Onsager's lower bound for the mendelevium atom

The mendelevium atom has 101 electrons and a fixed nucleus, with H = Σᵢ(−½∇ᵢ² − 101/rᵢ) + W (continuum, nonrelativistic, atomic units), where W sums 1/rᵢⱼ over 5050 pairs. Bound its lowest energy E by replacing W with a one-electron potential.

Bounds are rounded outwards (lower ones down, upper ones up). Gaps and percentages come from the printed numbers.

The Hartree–Fock determinant [Rn] 5f¹⁴ 7s ²S gives E ≤ −32031. Its repulsion, 12017, is a spherical Hartree energy of 12521 less X = 504 for exchange and self-interaction. Dropping W leaves hydrogenic shells with 2, 8, 18, 32 and 41 electrons, so E ≥ −101²(2/2 + 8/8 + 18/18 + 32/32 + 41/50) ≥ −49169.

Smear each electron into a unit cloud ∝ exp(−|x − xᵢ|²/s²). By Newton's theorem two clouds repel by at most 1/rᵢⱼ, and the 101 clouds minus any screening charge σ have positive Coulomb energy, a square that we drop. If σ is a sum of Gaussians with charges q and radii a,

W ≥ Σᵢu(rᵢ) − D,  u(r) = Σq erf(r/√(a² + s²))/r − 1/(√(2π)s),  D = ΣΣqq′/√(π(a² + a′²)).

The electrons are now independent, so E is at least the sum of the 101 lowest levels of −½∇² − 101/r + u, less D. One Gaussian, with q = 75.3, a = 0.21 and s = 0.055, makes u = 75.3 erf(r/√0.047125)/r − 1/(0.055√(2π)) and D = 75.3²/(0.21√(2π)) ≤ 10771.62. Sturm counts bound the levels from below, per electron: 1s² −4717.17, 2s² −902.01, 2p⁶ −898.92, 3s² −232.82, 3p⁶ −227.08, 3d¹⁰ −214.95, 4s² −67.48, 4p⁶ −62.41, 4d¹⁰ −51.51, 5s² −35.64, 5p⁶ −33.64, 4f¹⁴ −33.31, 5d¹⁰ −29.70, 6s² −24.09, 5f¹⁴ −23.87, 6p⁶ −23.12, 6d −21.23, so E ≥ −23212.79 − 10771.62 ≥ −33985.

Mean radii run from 0.015 to 5.8, so let each electron take, at each r, the allowed s that makes u largest. Each row refits the parameters (the first four rows start from the later ones), and its gap is measured from −32031.

Gaussians in σ | total charge | allowed widths | E ≥ | gap | gap/X | seconds
1 | 75.3 | 0.055 | −33985 | 1954 | 3.88 | 1
5 | 99.8 | 0.042 | −33169 | 1138 | 2.26 | 2
5 | 99.9 | 0.025, 0.093 | −32749 | 718 | 1.42 | 2
6 | 100.1 | 0.019, 0.052, 0.17 | −32637 | 606 | 1.20 | 2
1 | 74.4 | all | −33635 | 1604 | 3.18 | 0.7
2 | 89.7 | all | −32702 | 671 | 1.33 | 1
3 | 97.4 | all | −32549 | 518 | 1.03 | 3
4 | 98.5 | all | −32527 | 496 | 0.984 | 4
5 | 100.3 | all | −32523 | 492 | 0.976 | 4
6 | 100.6 | all | −32522 | 491 | 0.974 | 5

Of the first row's gap, more Gaussians alone remove 42%, free widths alone 18%, and both 75%.

With the single width 0.042, (q, a) = (5.2, 0.049), (13.9, 0.089), (33.8, 0.22), (32, 0.6), (14.9, 1.5) gives D ≤ 11785.07 and, per electron, the lower bounds 1s² −4622.16, 2s² −837.76, 2p⁶ −826.50, 3s² −220.05, 3p⁶ −210.24, 3d¹⁰ −188.00, 4s² −63.68, 4p⁶ −58.47, 4d¹⁰ −47.62, 4f¹⁴ −31.43, 5s² −20.95, 5p⁶ −18.76, 5d¹⁰ −14.60, 6s² −10.82, 6p⁶ −10.23, 7s² −9.68, 5f¹³ −9.67, so E ≥ −21383.33 − 11785.07 ≥ −33169.

The last row's (q, a) = (1.6, 0.014), (5.1, 0.038), (13.3, 0.091), (32.2, 0.22), (34.3, 0.59), (14.1, 1.4) gives D ≤ 12469.48 (the unrounded sum of self-energies near 72.9, 273, 775, 1880, 796, 56.7 and cross terms near 227, 261, 264, 105, 18.2, 776, 830, 334, 57.9, 2030, 862, 151, 1979, 361, 359). At a few radii, with one term for each Gaussian and the smeared electron's self-energy last, adding the terms as rounded:

r | best s | u(r) | screened charge 101 − ru
0.01 | 0.010 | 94 + 143 + 163 + 165 + 66 + 11 − 40 = 602 | 95.0
0.03 | 0.016 | 51 + 118 + 157 + 164 + 66 + 11 − 25 = 542 | 84.7
0.1 | 0.035 | 16.0 + 50.7 + 113.5 + 152.8 + 64.9 + 11.3 − 11.4 = 397.8 | 61.2
0.3 | 0.082 | 5.3 + 17.0 + 44.3 + 99.7 + 59.9 + 11.2 − 4.9 = 232.5 | 31.3
1 | 0.29 | 1.60 + 5.10 + 13.30 + 32.20 + 33.22 + 9.55 − 1.38 = 93.59 | 7.4
3 | 1.1 | 0.53 + 1.70 + 4.43 + 10.73 + 11.43 + 4.62 − 0.36 = 33.08 | 1.8
10 | 4.2 | 0.160 + 0.510 + 1.329 + 3.218 + 3.427 + 1.408 − 0.095 = 9.957 | 1.4

Its lowest levels, beside those of the bare nucleus:

subshell | electrons | −101²/2n² | level ≥ | running sum
1s | 2 | −5101 | −4513.24 | −9026.48
2s | 2 | −1275 | −803.22 | −10632.92
2p | 6 | −1275 | −781.61 | −15322.58
3s | 2 | −567 | −210.15 | −15742.88
3p | 6 | −567 | −198.95 | −16936.58
3d | 10 | −567 | −177.53 | −18711.88
4s | 2 | −319 | −56.01 | −18823.90
4p | 6 | −319 | −50.56 | −19127.26
4d | 10 | −319 | −40.17 | −19528.96
4f | 14 | −319 | −25.51 | −19886.10
5s | 2 | −204 | −12.29 | −19910.68
5p | 6 | −204 | −10.01 | −19970.74
5d | 10 | −204 | −5.89 | −20029.64
6s | 2 | −142 | −1.68 | −20033.00
6p | 6 | −142 | −1.05 | −20039.30
5f | 14 | −204 | −0.90 | −20051.90
7s | 1 | −104 | −0.27 | −20052.17

So E ≥ −20052.17 − 12469.48 ≥ −32522, and the gap of 491 is 1.5% of the upper bound's size and 4.1% of the repulsion. Deleting each Gaussian in turn, without refitting, costs 76, 382, 1292, 3151, 1150 and 70.

Evaluating each step in the determinant splits the gap (uncertified):

source | first row | last row
smearing | 746 | 212
square: clouds about their mean | 427 | 274
square: that mean minus σ | 642 | 2
the rest: orbital relaxation, mesh and rounding | 139 | 3

The hole energy, u minus the potential of σ, stands in for exchange. Per electron:

orbital | ⟨r⟩ | s there | exchange | hole energy | ratio
1s | 0.015 | 0.012 | −35.7 | −54.6 | 1.5
2s | 0.062 | 0.025 | −15.1 | −26.1 | 1.7
2p | 0.053 | 0.023 | −15.0 | −28.9 | 1.9
3s | 0.15 | 0.047 | −7.89 | −14.3 | 1.8
3p | 0.15 | 0.047 | −7.76 | −15.0 | 1.9
3d | 0.13 | 0.042 | −7.63 | −15.9 | 2.1
4s | 0.32 | 0.088 | −4.31 | −7.85 | 1.8
4p | 0.32 | 0.088 | −4.16 | −7.99 | 1.9
4d | 0.31 | 0.085 | −3.90 | −8.07 | 2.1
4f | 0.29 | 0.080 | −3.52 | −8.09 | 2.3
5s | 0.65 | 0.18 | −2.11 | −3.99 | 1.9
5p | 0.68 | 0.19 | −1.97 | −3.89 | 2.0
5d | 0.74 | 0.20 | −1.66 | −3.56 | 2.1
5f | 1.0 | 0.29 | −1.06 | −2.63 | 2.5
6s | 1.6 | 0.52 | −0.663 | −1.44 | 2.2
6p | 1.8 | 0.60 | −0.509 | −1.23 | 2.4
7s | 5.8 | 2.4 | −0.0899 | −0.250 | 2.8

Summed over the determinant's electrons, hole energies overshoot exchange by 38, 105, 139, 136, 56, 5.9 and 0.16 in shells n = 1, 2, 3, 4, 5, 6 and 7. The Thomas–Fermi energy −0.768745 × 101^(7/3) = −36520 is provably too low, and with Scott's term 101²/2 it becomes −31420, which is provably too high. The gap is 3664 times the 7s orbital's binding energy, 0.134, far too coarse for ionization energies.